Temple and Schur bounds for Cu₂Ni₂ as an open chain of 4

Sites 1, 3 are Cu²⁺ (s = 1/2); sites 2, 4 are Ni²⁺ (s = 1). H = Σ J Sᵢ·Sⱼ over 3 bonds (model values, cm⁻¹):
J = 40 on 2–3, 3–4
J = 36 on 1–2
Bound E(S), the lowest energy of total spin S, and find the ground state's spin.

Bounds are rounded outwards (lower ones down, upper ones up), and the squared elements w and the terms of Schur's sum are rounded up. Errors and differences come from the printed numbers.

With S(…) summing spins, H is H₀ = 36 S₁·S₂ + 40 S(1,2,4)·S₃ plus V = −40 S₁·S₃. If S(1,2) and S(1,2,4) have spins a and b, H₀ has Kambe's levels ε = 18 a(a+1) − 20 b(b+1) + 20 S(S+1) − 64.5. Also −40 S₁·S₃ ≥ −40×(1/2)×(1/2) = −10.

By Weyl, a sector's nth level is at least its nth ε − 10; ρ is this bound for n = 2. Its first Kambe state has ⟨H⟩ = η ≥ E, where each bond of V adds J × projection factors × the dot product of the groups it joins. V's squared elements w to other states follow from 6j symbols, and only nonzero ones are listed. Temple gives E ≥ η − Σw/(ρ − η) if η < ρ. The Schur complement gives E ≥ L if L < ρ and Σ w/(ε − 10 − L) ≤ η − L.

S = 1, 4 multiplets: (a, b) = (1/2, 3/2) at ε = −86, (3/2, 3/2) at −32, (1/2, 1/2) at −26, (3/2, 1/2) at 28.
  η = −86 − 40×(−1/9)×(−5/4) = −824/9, between −91.556 and −91.555, and ρ = −42.
  To (3/2, 3/2) at −32: w = 40²×5/81 < 98.77
  To (1/2, 1/2) at −26: w = 40²×2/81 < 39.51
  To (3/2, 1/2) at 28: w = 40²×1/81 < 19.76
  Temple: E ≥ −91.556 − 158.04/49.555 ≥ −94.75.
  Schur: L = −94.3 works, as 98.77/52.3 + 39.51/58.3 + 19.76/112.3 ≤ 1.889 + 0.678 + 0.176 = 2.743 ≤ 2.744.

S = 0, 2 multiplets: (a, b) = (1/2, 1/2) at ε = −66, (3/2, 1/2) at −12.
  η = −66 − 40×(1/9)×(−3/4) = −188/3, between −62.667 and −62.666, and ρ = −22.
  To (3/2, 1/2) at −12: w = 40²×2/9 < 355.6
  Temple: E ≥ −62.667 − 355.6/40.666 ≥ −71.42.
  Schur: L = −70.07 works, as 355.6/48.07 ≤ 7.398 ≤ 7.403.

Diagonalization certifies −93.2710 ≤ E(1) ≤ −93.2709. Errors from that upper end, relative to η − E ≈ −91.555 + 93.2709 = 1.7159, with Schur and Ritz keeping the lowest Kambe states exactly:
  Weyl: ≥ −96 (159%)
  Temple: ≥ −94.75 (86%)
  1 state: ≥ −94.3 (60%), ≤ −91.555 (100%)
  2 states: ≥ −93.347 (4.4%), ≤ −92.90 (22%)
  3 states: ≥ −93.2737 (0.16%), ≤ −93.203 (4.0%)
Second-order perturbation theory, −91.555 − 98.77/54 − 39.51/60 − 19.76/114 ≈ −94.22, is too low by 55% of η − E.

For other spins Weyl gives E(2) ≥ −62 from (3/2, 5/2), E(3) ≥ 58 from (3/2, 5/2). So S = 1 is lowest, by between −70.07 + 93.2709 = 23.2009 and −62.666 + 93.271 = 30.605 cm⁻¹.